Anisotropic Rabi model: third level of a sector

A doublet (σz = ±1, σ₊ = σ₋† = |↑⟩⟨↓|) couples to an untruncated oscillator a. In units of a's quantum,
H = a†a + 0.25σz + 0.8(aσ₊ + a†σ₋) + 0.2(a†σ₊ + aσ₋).
Enclose the third-lowest eigenvalue E among the states that H connects to |0,↓⟩ (no quanta).

Bounds are rounded outwards (lower ones down, upper ones up). Gaps come from the printed numbers.

aσ₊ annihilates |0,↓⟩, and a†σ₊ and a†σ₋ alternately generate |0,↓⟩, |1,↑⟩, |2,↓⟩, |3,↑⟩, |4,↓⟩, …. In this chain d(n) = ⟨n|H|n⟩ and β(n) = ⟨n−1|H|n⟩², counting sites from 0.
|2j,↓⟩: d(2j) = 2j − 0.25, β(2j) = 0.64(2j).
|2j+1,↑⟩: d(2j+1) = (2j+1) + 0.25 = 2j + 1.25, β(2j+1) = 0.04(2j+1).
Thus d = −0.25, 1.25, 1.75, 3.25, 3.75, 5.25, 5.75, 7.25, … and β = 0, 0.04, 1.28, 0.12, 2.56, 0.2, 3.84, 0.28, ….

For any weight q > 0, a link can lower the energy by at most qψ(n)² + (β/q)ψ(n−1)², by a completed square. So H ≥ diag R, with R(n) = d(n) − q(n) − β(n+1)/q(n+1) and q(0) = 0. For the tail, q(2j) = 0.4(2j) and q(2j+1) = 0.32(2j+1) give
R(2j) = 2j − 0.25 − 0.4(2j) − 0.125 = 1.2j − 0.375,
R(2j+1) = 2j + 1.25 − 0.32(2j+1) − 1.6 = 1.36j − 0.67.
Beyond site 7, R(n) ≥ R(8) = 4.425 ≥ x = 1.815, so there the pivots of H − x, eliminated inwards by p(n) = d(n) − x − β(n+1)/p(n+1), are at least q(n). From q(8) = 3.2, rounding down:
p(7): 5.435 − 5.12/3.2 → 3.835
p(6): 3.935 − 0.28/3.835 → 3.861
p(5): 3.435 − 3.84/3.861 → 2.44
p(4): 1.935 − 0.2/2.44 → 1.853
p(3): 1.435 − 2.56/1.853 → 0.053
p(2): −0.065 − 0.12/0.053 → −2.33
p(1): −0.565 + 1.28/2.33 → −0.016
p(0): −2.065 + 0.04/0.016 → 0.435
With two negative pivots, Sylvester's law of inertia allows at most two levels below x, so E ≥ 1.815.

Cutting the chain after site 7 can only raise each level (Ritz). At x = 1.817, rounding up:
p(7): 5.433 → 5.433
p(6): 3.933 − 0.28/5.433 → 3.882
p(5): 3.433 − 3.84/3.882 → 2.444
p(4): 1.933 − 0.2/2.444 → 1.852
p(3): 1.433 − 2.56/1.852 → 0.051
p(2): −0.067 − 0.12/0.051 → −2.419
p(1): −0.567 + 1.28/2.419 → −0.037
p(0): −2.067 + 0.04/0.037 → −0.985
Three are negative, so E < 1.817.

Likewise, with more digits and enough sites to converge, for levels 1 to 4:
level | uncoupled | lower | upper
1 | −0.25 | −0.2942 | −0.2941
2 | 1.25 | 0.3576 | 0.3577
3 | 1.75 | 1.8155 | 1.8156
4 | 3.25 | 2.6958 | 2.6959
Levels 1 and 2 stay at least 0.651 apart.

Levels 2 to 4 have the mean spacing D ≈ 1.17. Each row is a separate certificate, whose pivots keep more digits than the worked ones.
last site kept | lower (pivots) | upper (chain cut there) | gap/D | time
2 | 0.69 (tail) | 2.67 | 1.7 | 3 ms
3 | 1.61 | 2.57 | 0.82 | 3 ms
4 | 1.798 | 1.848 | 0.043 | 3 ms
6 | 1.81528 | 1.81571 | 3.7e-4 | 3 ms
7 | 1.815467 | 1.815540 | 6.2e-5 | 4 ms
9 | 1.815506562 | 1.815506652 | 7.7e-8 | 4 ms
(tail): set by the least R further out.

The uncertified eigenvector's largest weights are 52.6% on |3,↑⟩, 39.2% on |4,↓⟩ and 5.2% on |1,↑⟩, with ⟨a†a⟩ ≈ 3.31 and ⟨σz⟩ ≈ 0.183.